Quantum bond vibrations in a C₁₇H₁₃ skeleton with one five-membered ring and two six-membered rings

In a Su–Schrieffer–Heeger model without Coulomb terms, 17 π electrons in all, each of spin ½, move on 17 carbon atoms, bonded along 1–2–3–4–5–6–7–8–9–4, 1–17–16–3, 8–10–11–12–13–14–15–10. The one-electron matrix h has −t on each of the 19 bonds, and each t is the coordinate of its own untruncated oscillator, with the potential (t − 1)²/κ and the quantum ω. In units of an unstrained bond's hopping, κ = 0.5 and ω = 0.1. Enclose the ground energy E, counted from the free oscillators' zero-point energy.

Bounds are rounded outwards (lower ones down, upper ones up), and both terms of a bond's energy are rounded so as to lower it. The tables' gaps come from the printed numbers.

At t = 1, det(x + h) = (x − 1)(x + 1)(x² + x − 1)(x¹³ − x¹² − 16x¹¹ + 15x¹⁰ + 97x⁹ − 84x⁸ − 280x⁷ + 220x⁶ + 398x⁵ − 278x⁴ − 260x³ + 158x² + 60x − 32). The occupied Hückel levels are −2.364, −2.143, −1.835, −1.358, −1.136, −1.000, −0.722, −0.618, −0.451, the last singly, which give −22.803. A Lewis structure that doubles 1–17, 3–16, 4–9, 5–6, 7–8, 10–15, 11–12, 13–14, at t = 1.5, gives E ≤ −8·2.5 = −20.

At any geometry the electrons' energy is at least −tr|X|, with X = h − μ, and tr|X| ≤ tr(A + XA⁻¹X)/2 for every matrix A > 0. That is quadratic in the t's, so H lies above a set of softened harmonic oscillators. For μ = 0 and a diagonal A, each atom adds −A/2. A bond gains −ct², with c the mean of 1/A on its two atoms, and its ground energy is −c/(1 − κc) + (ω/2)(√(1 − κc) − 1).
A = 2, as in McClelland's bound, gives E ≥ −17·1 − 19(0.6667 + 0.0067) = −29.7946. Better, take A = 1.9 on the 13 atoms with two bonds and 2.3 on the four atoms with three bonds:
nine bonds of type 2–2: c = 10/19, 1 − κc = 14/19, energy −0.7143 − 0.0071
eight bonds of type 2–3: c = 210/437, 1 − κc = 332/437, energy −0.6326 − 0.0065
two bonds of type 3–3: c = 10/23, 1 − κc = 18/23, energy −0.5556 − 0.0058
So E ≥ −(13·1.9 + 4·2.3)/2 − 9·0.7214 − 8·0.6391 − 2·0.5614 = −29.6782.

From above, relaxing the bonds to t = 1 + κp, with p the bond order, moves the levels to −3.03, −2.77, −2.42, −1.74, −1.48, −1.34, −0.99, −0.91, −0.51, at an elastic cost of 3.543. From the unrounded levels, that determinant gives E ≤ −26.332, and mixing in states with one phonon and one electron–hole pair gives E ≤ −26.385 (20 ms). The tables give upper minus lower bound relative to the upper bound's gain over Hückel, here 3.582. The choice A = |X|, with μ at the Fermi level, makes the inequality exact at one geometry, but here μ lies on the half-filled level, so |X| is singular. The first two rows are worked above, and the last bound is a separate certificate with a full matrix A.
A | E ≥ | gap
a number | −29.7946 | 95%
by number of bonds | −29.6782 | 92%
optimized (30 ms) | −26.739 | 9.9%

The optimized A leaves frequencies of 0.30 to 0.87 times ω. Against the determinant it loses 0.407, 34% of that in the potential's minimum and 66% in zero-point energy, while the phonon admixture gains 0.053. Uncertified:
bonds | relaxed t | mean t in the lower bound
1–2, 16–17 | 1.39 | 1.36
1–17 | 1.21 | 1.25
2–3, 3–16 | 1.24 | 1.25
3–4 | 1.24 | 1.22
4–5 | 1.27 | 1.28
4–9 | 1.28 | 1.29
5–6 | 1.35 | 1.34
6–7 | 1.32 | 1.33
7–8 | 1.30 | 1.30
8–9 | 1.33 | 1.32
8–10 | 1.17 | 1.17
10–11, 10–15 | 1.31 | 1.31
11–12, 14–15 | 1.34 | 1.34
12–13, 13–14 | 1.33 | 1.33

one change | range of relaxed t | E ≥, optimized A | E ≤ | gap
ω = 0.03 | as above | −26.539 | −26.349 | 5.4%
ω = 0.3 | as above | −27.211 | −26.470 | 20%
ω = 0.5 | as above | −27.616 | −26.540 | 29%
ω = 1 | as above | −28.509 | −26.677 | 47%
κ = 0.1 | 1.04 to 1.08 | −23.638 | −23.520 | 16%
κ = 0.2 | 1.07 to 1.15 | −24.424 | −24.236 | 13%
κ = 0.3 | 1.10 to 1.23 | −25.200 | −24.952 | 12%
κ = 1.2 | 1.35 to 1.98 | −32.106 | −31.406 | 8.1%
κ = 1.5 | 1.41 to 2.24 | −34.413 | −33.564 | 7.9%